Extended Bose–Hubbard model on the chain at filling 1

Each site of the infinite chain holds any number of bosons, n = b†b. A site has 2 neighbours.
H = −Σ_⟨ij⟩ K_ij + 6 Σ_⟨ij⟩ n_i n_j + Σ u_i, with K_ij = b_i†b_j + h.c. and u = 8n(n − 1).
Bound e, the lowest energy per site at mean density ⟨n⟩ = 1.

Bounds and percentage ranges are rounded outwards (lower ends down, upper ends up). Gaps and other percentages come from the printed numbers.

Anderson's bound writes H as a sum of overlapping cluster Hamiltonians h, each at least its lowest level. A chemical potential handles the density: replacing u by v = u − 12n shifts e by −12. Each h conserves N = Σ n, so small N can be diagonalized (levels at or near the minimum are rounded down, to certified floors). For the tail of large N, h is bounded by a sum of one-site floors, since ±K_ij ≤ n_i + n_j, and n_i n_j ≥ 0.
A bond has h = −K₁₂ + 6n₁n₂ + ½(v₁ + v₂). On |1, 1⟩, |2, 0⟩ (symmetrized) it is [−6, −2; −2, −4]. For N = 0…4 the lowest levels are 0, −7, −7.23607, −0.4641, 13.2554. For whole n the floor is 4n² − 11n ≥ 9n − 24 on each end, so h ≥ 9N − 48, which is at least −3 from N = 5 on. So e ≥ 12 − 7.23607 ≥ 4.7639.

For the star of bonds around a site, let h be 0.86u − 12.11n at the centre, plus the mean of 0.14u − 6.19n − K + 6n n_centre over its 2 neighbours. For N = 0…6 the lowest levels are 0, −12.1651, −12.7773, −12.78433, −12.3065, −12.1363, −12.3089, and none is below −12.0435 from there to N = 16. For whole n the floor is 6.88n² − 19.99n ≥ 5n − 22.46 on the centre and 0.56n² − 4.155n ≥ 5n − 37.4 on each of 2 tips, so h ≥ 5N − 97.26, which is at least −12.26 from N = 17 on. The stars add up to H with u replaced by u − 18.3n, so e ≥ 18.3 − 12.78433 ≥ 5.5156.

Trial states bound e from above. The best Gutzwiller product of one-site states that was found has n = 1. On-site energy 0, neighbours' interaction 6 and hopping 0 give e ≤ 6.0000. Products of clusters of 2 sites, holding 1/2 of the bonds, give 5.8075. A pair gas starts from n = 1 everywhere, with energy 6. Exciting a bond to (|2, 0⟩ + |0, 2⟩)/√2 costs Δ = 10, with matrix element τ = 2. Let ψ be the square root of a distribution that excites disjoint bonds with weight y² each, y = 0.18. As ψ ≥ 0 and no off-diagonal element of H is positive, other hops can be dropped, and a bond that is excited with probability w adds at most w(Δ − 2τ/y). The monomer–dimer recursion gives w ≥ 0.029556. With 1 bond per site that adds at most −0.36124, so e ≤ 5.6388. Matrix-product states of bond dimension 2, 4, 8 and 12 give 5.7984, 5.6125, 5.6122 and 5.6121.

In the table, a cluster's bonds first have equal weights within a class, each with its share of its ends. Then each u, n, K_ij and n_i n_j gets its own weight. The chemical potential is optimized for every entry. Sectors up to the listed N are certified one by one, on symmetric states, which hold the lowest level by Perron–Frobenius. An asterisk means that the tail's floor is reached, so a higher N could do better. Gaps from the reweighted bounds to 5.6121 are relative to T = 0.753, the size of the hopping energy in the matrix-product state.
clusters | sites | N ≤ | states in the largest sector | e ≥ (equal) | e ≥ (reweighted) | gap | seconds
bonds | 2 | 24 | 13 | 4.7639 | 4.7639 | 113% | 0.05
stars | 3 | 16 | 81 | 5.3900 | 5.5156 | 13% | 0.4
4 consecutive sites | 4 | 21 | 1012 | 5.4576 | 5.5775 | 4.6% | 2
5 consecutive sites | 5 | 26 | 13755 | 5.4994 | 5.5976* | 1.9% | 11
6 consecutive sites | 6 | 23 | 49140 | 5.5218 | 5.5997* | 1.6% | 32
7 consecutive sites | 7 | 21 | 148148 | 5.5369* | 5.5931* | 2.5% | 87

For the 6 consecutive sites, leaving the weights of n, of u or of the bonds unoptimized gives 5.5840, 5.5438 or 5.5588. With all weights free, also making equivalent sites agree on every P(n) up to n = 4 gives 5.6077. Thus 5.6077 ≤ e ≤ 5.6121, and the Gutzwiller bound is too high by 51% to 53% of T.

With the hopping scaled by s, using reweighted 4 consecutive sites:
s | e ≥ | Gutzwiller e ≤ | its largest |⟨b⟩|
1/4 | 5.9745 | 6.0000 | 0
1/2 | 5.8974 (limited by the tail) | 6.0000 | 0
3/4 | 5.7659 | 6.0000 | 0
5/4 | 5.3349 | 6.0000 | 0
3/2 | 5.0453 | 5.9821 | 0.37
2 | 4.3608 | 5.6689 | 0.67
As e is concave in s, the true hopping energy at s = 1 is at least (5.3349 − 5.6121)/0.25 = −1.1088 and at most (5.6121 − 5.7659)/0.25 = −0.6152.